Proving the ground-state spin of a seven-site cluster with nine bonds as the repulsion varies

The seven sites have one orbital each, and the nine bonds are 1–2–3–4–5, 1–5, 1–6, 1–7, 2–6 and 3–6. The Hamiltonian is H = −Σ tᵢⱼhᵢⱼ + U Σ nᵢ↑nᵢ↓, where hᵢⱼ = Σσ (c†ᵢσ cⱼσ + h.c.) hops along a bond. The hopping tᵢⱼ is 2 on 2–3 and 3–6, and 1 on the other bonds.

E(S) is the finite model's lowest energy with four electrons and total spin S. Which spin is lowest at each point of 3 ≤ U ≤ 8?

Lower bounds are rounded down, intervals where the spin is proved are rounded inwards, and those that contain a crossing outwards. Percentages come from the printed intervals.

The one-electron levels are −3.873, −1.300, −0.842, 0.375, 1, 1.730 and 2.910, so four free electrons close a shell below a gap of 0.458. Values on a grid prove nothing in between, but each E is a minimum of functions linear in U, and so is concave. It therefore lies above the chord through any two lower bounds, between their points, and below the straight line ⟨H(U)⟩ of any one trial state, whose slope is that state's number of doubly occupied sites. The lower bounds below come from verified Cholesky factorizations (the numbers of multiplets are 196 for S = 0 and 210 for S = 1; 0.2 s in all), and the lines from the lowest state at each point, rounded upwards.

U | E(0) ≥ | line above E(0) | E(1) ≥ | line above E(1) | other spins ≥
3 | −9.0171 | −9.9066 + 0.2966U | −8.9610 | −9.6953 + 0.2449U | −5.6402
4 | −8.7488 | −9.7208 + 0.2431U | −8.7334 | −9.578 + 0.2112U | −5.6402
4.5 | −8.6327 | −9.6311 + 0.2219U | −8.6316 | −9.515 + 0.1964U | −5.6402
5 | −8.5264 | −9.5436 + 0.2035U | −8.5369 | −9.4505 + 0.1828U | −5.6402
6 | −8.3389 | −9.376 + 0.1729U | −8.3665 | −9.3192 + 0.1589U | −5.6402
8 | −8.0402 | −9.071 + 0.1289U | −8.0881 | −9.0616 + 0.1218U | −5.6402

The lines above E(1) from U = 6 and 8 meet at U ≈ 6.9434, at a height of −8.2159. The nearest rival chord, under E(0), is at −8.1980 there and clears both ends too, so S = 1 on that whole interval. Between U = 4 and 4.5, the chord under E(1) minus the line −9.7208 + 0.2431U above E(0) goes from 0.0150 to −0.00475, which gives S = 0 from 4 up to 4.379. Between U = 5 and 4.5, the chord under E(0) minus the line −9.4505 + 0.1828U above E(1) goes from 0.0101 to −0.0048, which gives S = 1 from 5 down to 4.662. The points were chosen one at a time, each near the middle of a long stretch that was still open. Using every interval's chords and the lines from its two ends, they decide this much:

point added | proved | share of the range left open
3 and 8 | S = 0 on (3, 3.45); S = 1 on (7.37, 8) | 78%
6 | S = 0 on (3, 3.56); S = 1 on (5.6, 8) | 41%
5 | S = 0 on (3, 3.65); S = 1 on (4.84, 8) | 24%
4 | S = 0 on (3, 4.32); S = 1 on (4.75, 8) | 8.6%
4.5 | S = 0 on (3, 4.529); S = 1 on (4.593, 8) | 1.3%

The singlet and the triplet cross somewhere in 4.529 ≤ U ≤ 4.593. At U = 4.5 their lines' slopes are 0.2219 and 0.1964, so raising U favours the triplet.